Thermal correlation of the spin-½ compass–Heisenberg model on the simple cubic lattice at T = 30

The infinite simple cubic lattice has a site at each integer (x,y,z). Sites that differ by (1,0,0) share a bond of type 1, that differ by (0,1,0) share a bond of type 2, and those that differ by (0,0,1) share a bond of type 3. Each site has Pauli matrices X, Y, Z, and H is the sum of 5 XᵢXⱼ + YᵢYⱼ + ZᵢZⱼ over bonds of type 1, XᵢXⱼ + 5 YᵢYⱼ + ZᵢZⱼ over bonds of type 2 and XᵢXⱼ + YᵢYⱼ + 5 ZᵢZⱼ over bonds of type 3. Bound ⟨X₁X₂⟩, where spin 1 is on the site at (0,0,0) and spin 2 is on the site at (1,0,0), in any equilibrium state at temperature T = 30 that has all of H's symmetries.

Bounds are rounded outwards (lower ones down, upper ones up), unless marked "about". Gaps come from the printed numbers.

In equilibrium no local operator a can lower the free energy, which gives the energy–entropy balance ⟨a†[H,a]⟩/T ≥ ⟨a†a⟩ ln(⟨a†a⟩/⟨aa†⟩). The right side is convex, and so at least its tangent (1 + t)⟨a†a⟩ − c⟨aa†⟩ whenever c ≥ eᵗ.

Number the nearby sites 3 = (−1,0,0), 4 = (0,1,0), 5 = (0,−1,0), 6 = (0,0,1), 7 = (0,0,−1), 8 = (2,0,0), 9 = (1,1,0), 10 = (1,−1,0), 11 = (1,0,1), 12 = (1,0,−1). Then [H, X₁] = −2iZ₁Y₂ − 2iZ₁Y₃ + 2iY₁Z₂ + 2iY₁Z₃ − 10iZ₁Y₄ − 10iZ₁Y₅ + 2iY₁Z₄ + 2iY₁Z₅ − 2iZ₁Y₆ − 2iZ₁Y₇ + 10iY₁Z₆ + 10iY₁Z₇ and [H, Z₁] = −10iY₁X₂ − 10iY₁X₃ + 2iX₁Y₂ + 2iX₁Y₃ − 2iY₁X₄ − 2iY₁X₅ + 10iX₁Y₄ + 10iX₁Y₅ − 2iY₁X₆ − 2iY₁X₇ + 2iX₁Y₆ + 2iX₁Y₇, and so on. Symmetry, with complex conjugation, reduces the averages needed below to m₁ = ⟨X₁X₂⟩, m₂ = ⟨Z₁Z₂⟩, m₃ = ⟨Z₂Z₃⟩, m₄ = ⟨X₂X₄⟩, m₅ = ⟨Z₂Z₄⟩ and m₆ = ⟨X₂X₃⟩. Each inequality is scaled to whole numbers.

For a lower bound:
a = −iY₂ + X₁Z₂ − iY₁ + Z₁X₂ has ⟨a†a⟩ = 4 − 4m₁ + 8m₂, ⟨aa†⟩ = 4 + 4m₁ and ⟨a†[H,a]⟩ = 32 − 232m₁ − 16m₂ − 16m₃ − 128m₄ − 32m₅ + 40m₆, and with t = 1, c = 11/4 gives 61 + 169m₁ − 248m₂ − 8m₃ − 64m₄ − 16m₅ + 20m₆ ≥ 0.
a = −iY₂ + X₁Z₂ + iY₁ − Z₁X₂ has ⟨a†a⟩ = 4 − 4m₁ − 8m₂, ⟨aa†⟩ = 4 + 4m₁ and ⟨a†[H,a]⟩ = 48 − 248m₁ − 176m₂ + 16m₃ + 192m₄ + 32m₅ + 40m₆, and with t = 3/2, c = 9/2 gives 36 + 74m₁ + 53m₂ + 2m₃ + 24m₄ + 4m₅ + 5m₆ ≥ 0.
The positive operator (1 − X₂X₄)(1 − X₁X₄) gives 1 + m₁ − m₂ − m₄ ≥ 0.
Added with weights 1, 6, 77, these make 354 + 690m₁ − 7m₂ + 4m₃ + 3m₄ + 8m₅ + 50m₆ ≥ 0. As no m exceeds 1 in size, m₁ ≥ −71/115, about −0.617.

For an upper bound:
a = −Y₁Y₂ − Z₁Z₂ has ⟨a†a⟩ = 2 − 2m₁, ⟨aa†⟩ = 2 − 2m₁ and ⟨a†[H,a]⟩ = −120m₁ − 56m₂ + 32m₄ + 40m₆, and with t = 0, c = 1 gives −15m₁ − 7m₂ + 4m₄ + 5m₆ ≥ 0.
a = −iY₂ − X₁Z₂ − iY₁ − Z₁X₂ has ⟨a†a⟩ = 4 + 4m₁, ⟨aa†⟩ = 4 − 4m₁ + 8m₂ and ⟨a†[H,a]⟩ = −32 − 232m₁ − 80m₂ − 32m₄ − 40m₆, and with t = 0, c = 1 gives −4 − 59m₁ + 20m₂ − 4m₄ − 5m₆ ≥ 0.
a = −iY₂ − X₁Z₂ + iY₁ + Z₁X₂ has ⟨a†a⟩ = 4 + 4m₁, ⟨aa†⟩ = 4 − 4m₁ − 8m₂ and ⟨a†[H,a]⟩ = −48 − 248m₁ − 80m₂ − 32m₄ − 40m₆, and with t = −1/8, c = 23/26 gives −609 − 5969m₁ − 3800m₂ − 416m₄ − 520m₆ ≥ 0.
Added with weights 415, 320, 1, these make −1889 − 31074m₁ − 305m₂ − 36m₄ − 45m₆ ≥ 0. As no m exceeds 1 in size, m₁ ≤ −501/10358, about −0.048.

Imposing this for every a on k connected sites, at 12 equally spaced t up to ±1.1, with stationarity and positive density matrices on k + 1 sites, is a semidefinite program. Gaps are relative to the size of a 14-site cluster's uncertified −0.15.
k | shapes of k sites | unknown averages | m₁ ≥ | m₁ ≤ | gap | time
1 | 1 | 2 | −1.000 | 0.170 | 780% | 0.09 s
2 | 1 | 6 | −0.546 | −0.061 | 323% | 0.1 s
3 | 2 | 96 | −0.371 | −0.085 | 191% | 3 s

At k = 3, the range is [−0.578, 0.578] without the balance inequalities, [−0.578, −0.085] with only the negative t, [−0.371, −0.077] with only the positive t, and [−0.380, −0.082] with four t up to ±0.9. Leaving out stationarity changes neither end by as much as 0.001. At other temperatures, with the t spaced to suit, it is [−0.052, −0.034] at T = 120, [−0.131, −0.058] at T = 60, [−0.578, −0.099] at T = 15 and [−0.578, −0.086] at T = 15/2.